24 + 3 unequal charges on the sphere S² with the Yukawa repulsion exp(−2r)/r

27 classical particles lie on the unit sphere in ℝ³: 24 of kind A with charge q = 1 and 3 of kind B with charge q = 2. A pair at chord distance r has the energy qq′ times exp(−2r)/r. Enclose the lowest total energy E₀.

Bounds are rounded outwards (lower ones down, upper ones up). Unless stated otherwise, gaps come from the printed bounds.

Write exp(−2r)/r as f(t), with t = x·y = 1 − r²/2. The zonal polynomials of S² are P₁ = t, P₂ = (3t² − 1)/2, P₃ = (5t³ − 3t)/2, P₄ = (35t⁴ − 30t² + 3)/8, … By the addition theorem, Σ_ij z_i z_j P_k(t_ij) ≥ 0 for any weights z.

First take z = q. Then any h = Σ c_k P_k ≤ f with c₁, c₂, … ≥ 0 gives E₀ ≥ [900c₀ − 36h(1)]/2, as Σq = 30 and Σq² = 36. That is the Delsarte–Yudin problem for M = 25 equal particles. If their low multipoles vanished, a particle's partners would have Σ t^j = M⟨t^j⟩ − 1, with the uniform average ⟨t^j⟩, that is −1, 7.3333, −1, 4, −1, 2.5714, … The best h of degree m touches f at the nodes t of their Gauss or Radau rule, with weights w, and proves 18 Σ w f. The table skips some m, and uses the unrounded t and w.
m | t (w) | f(t) | lower bound
1 | −1/24 (24) | 0.03863 | 16.6
2 | −1 (5.97), 0.275 (18.03) | 0.009158, 0.07478 | 25.2
3 | −0.599 (11.87), 0.504 (12.13) | 0.01564, 0.1368 | 33.21
4 | −1 (2.61), −0.331 (12.1), 0.605 (9.29) | 0.009158, 0.02346, 0.1899 | 37.28
5 | −0.791 (6.44), −0.070 (10.4), 0.674 (7.16) | 0.01199, 0.03664, 0.2463 | 39.99
7 | −0.886 (3.59), −0.446 (7.03), 0.167 (7.8), 0.720 (5.58) | 0.01059, 0.01959, 0.05864, 0.2998 | 41.494

A single h touches f at the same t for all pairs, whatever their charges. Instead give pairs of the kinds a and b their own h_ab = c_ab + Σ G_k[a, b] P_k ≤ f. If the matrices G_k are positive semidefinite, each multipole term T_k = ½ Σ_ij q_i q_j G_k[a_i, a_j] P_k(t_ij) is nonnegative, and E is a constant plus Σ_pairs qq′(f − h_ab) + Σ T_k. A certificate of degree 4, checked in interval arithmetic, is
h_AA = 0.11095 + 0.2239 P₁ + 0.1959 P₂ + 0.1265 P₃ + 0.0527 P₄
h_AB = 0.10715 + 0.2045 P₁ + 0.1705 P₂ + 0.0999 P₃ + 0.0359 P₄
h_BB = 0.10222 + 0.1868 P₁ + 0.1485 P₂ + 0.0793 P₃ + 0.0245 P₄
The G_k pass an exact positivity test, with determinants 4.3×10⁻⁶, 2.1×10⁻⁵, 5.1×10⁻⁵, 2.3×10⁻⁶. The constant is qq′c_ab for each pair, less ½q² Σ_k G_k[a, a] for each particle:
E₀ ≥ 276 × 0.11095 + 144 × 0.10715 + 12 × 0.10222 − 12 × 0.599 − 6 × 0.4391 = 37.45584.

Semidefinite programs give the best certificates. The middle columns are the dual optimum's nearest shell with at least 0.05 partners, as t (partners), and are uncertified.
degree | A around A | A around B | B around B | lower bound | seconds
1 | −0.029 (23) | −0.062 (24) | −0.096 (2) | 16.7 | 0.08
2 | 0.293 (17.47) | 0.247 (17.18) | 0.198 (2) | 25.3 | 0.1
4 | 0.629 (9.11) | 0.562 (8.16) | 0.491 (1.63) | 37.49 | 0.2
6 | 0.738 (5.7) | 0.647 (6.3) | 0.546 (0.97) | 41.569 | 0.3
9 | 0.759 (4.73) | 0.679 (6.41) | 0.041 (0.88) | 42.262 | 0.4
15 | 0.762 (4.62) | 0.678 (6.45) | 0.05 (0.17) | 42.293 | 0.8
24 | 0.762 (4.62) | 0.678 (6.44) | 0.05 (0.17) | 42.294 | 1.4

The best of 800 numerical descents (point group C3) has its nearest pairs in these ranges (up to four in a row).
pairs | t (partners) | energy of all such pairs
A around A | 0.8 to 0.68 (5), 0.46 to 0.41 (1), 0.33 to −0.05 (6.75), −0.21 to −0.66 (7) | 30.534
A around B | 0.7 to 0.65 (4), 0.22 to 0.02 (7), −0.17 (1), −0.23 (1) | 9.766
B around B | 0.59 (2) | 2.137
So 42.294 ≤ E₀ ≤ 42.437. Relative to the upper bound, the gap is 2.2% with a single h of degree 7, and with matrices 61% at degree 1, 40% at 2, 12% at 4, 2.0% at 6, 0.41% at 9, 0.34% at 15 and 0.34% at 24.

From unrounded values, the last gap comes from f − h on AA pairs (41%), T₉ (13%), T₆ (6%), T₁₁ (6%) and other terms, each no larger (34% in all). In the degree-24 certificate, the top eigenvectors of G₁, G₂, …, times the charges, weight a B 1.74, 1.62, 1.47, 1.26, 1.01, 0.66, 0.19, −0.74 times as much as an A, against the charge ratio 2.